The best order of 4 unequal screened charges in a linear harmonic trap

4 classical particles move on the x axis: 2 of kind A (charge q = 1, trap energy 1.5x²), 1 of kind B (charge q = 3, trap energy 1.5x²) and 1 of kind C (charge q = 4, trap energy x²). A pair at distance r adds qq′ exp(−r)/r. Find the order in the ground state, and enclose its energy E₀.

Bounds, including the cost of other orders, are rounded outwards (lower ones down, upper ones up), and the closest rival's energy down and its slack up. Percentages come from the printed bounds.

Clusters first. Write each trap energy as kx²/2. The k total 11, so Lagrange's identity bounds the trap energy below by Σ_pairs kk′r²/22, and each pair can be minimized alone.
pair | number | energy | best r | minimum
AA | 1 | (9/22)r² + exp(−r)/r | 0.97 | 0.7757
AB | 2 | (9/22)r² + 3 exp(−r)/r | 1.316 | 1.3199
AC | 2 | (3/11)r² + 4 exp(−r)/r | 1.575 | 1.2023
BC | 1 | (3/11)r² + 12 exp(−r)/r | 2.051 | 1.8997
So E₀ ≥ 7.71. The sum of a triple's three such pair energies has the minimum (certified as below) AAB 3.909 (×1), AAC 3.556 (×1), BAC 4.724 (×2). Each pair lies in 2 triples, and dividing the total by 2 gives E₀ ≥ 8.45.

In a fixed order each pair energy is convex in x′ − x, so it lies above its tangent at trial positions, a constant force qq′ e⁻ʳ(1 + r)/r². The particles then decouple. With G the net force on one from the others, minimizing kx²/2 − Gx gives E ≥ E_trial − Σ (kx − G)²/(2k) for that whole order. Take BAAC at −1.2, −0.2, 0.4, 1.5. For each later particle, a row gives the distance, the pair energy and the force on that particle.
B₁ | 1, 1.104, 2.207 | 1.6, 0.379, 0.615 | 2.7, 0.299, 0.409
A₂ | 0.6, 0.915, 2.439 | 1.7, 0.43, 0.683
A₃ | 1.1, 1.21, 2.311
particle | G | kx | slack
B₁ | −3.231 | −3.6 | 0.023
A₂ | −0.915 | −0.6 | 0.017
A₃ | 0.743 | 1.2 | 0.035
C₄ | 3.403 | 3 | 0.041
The rows' pair energies sum to 1.782 + 1.345 + 1.21, and the trap adds 4.710. The minimum for BAAC is therefore in [8.93, 9.05].

trial for BAAC | lower | upper | gap/E₀
equal spacing 0.9 from −1.25, matched to the equilibrium | 5.0 | 9.7 | 52%
equilibrium rounded to 0.1 | 8.93 | 9.05 | 1.3%
equilibrium rounded to 0.01 | 9.0250 | 9.0273 | 0.025%
equilibrium rounded to 0.001 | 9.026905 | 9.026918 | 0.00014%
Measured from the final upper bound, the cluster bounds leave 15% and 6.4%.

The closest rival, ABAC, taken at −1.2, −0.4, 0.5, 1.6, has the unbalanced forces −0.48, 0.912, −0.779, 0.447, so it can't go below its energy less its slack, 10.592 − 0.329 = 10.263. Certifying all 6 orders (up to reflection) at their equilibria, in interval arithmetic, took under 0.01 s.
rank | order | spacings | E, at least
1 | BAAC | 0.96, 0.59, 1.16 | 9.026915
2 | ABAC | 0.84, 0.85, 1.16 | 10.55
3 | AABC | 0.61, 0.83, 1.45 | 10.70
4 | ACAB | 0.88, 0.93, 0.95 | 12.17
5 | AACB | 0.60, 0.88, 1.30 | 12.67
6 | ABCA | 0.81, 1.23, 0.86 | 14.16
The first equilibrium's energy is at most 9.026916. So 9.026915 ≤ E₀ ≤ 9.026916, and the ground state is BAAC. Any inequivalent order costs at least 1.5 more, about 17% of E₀.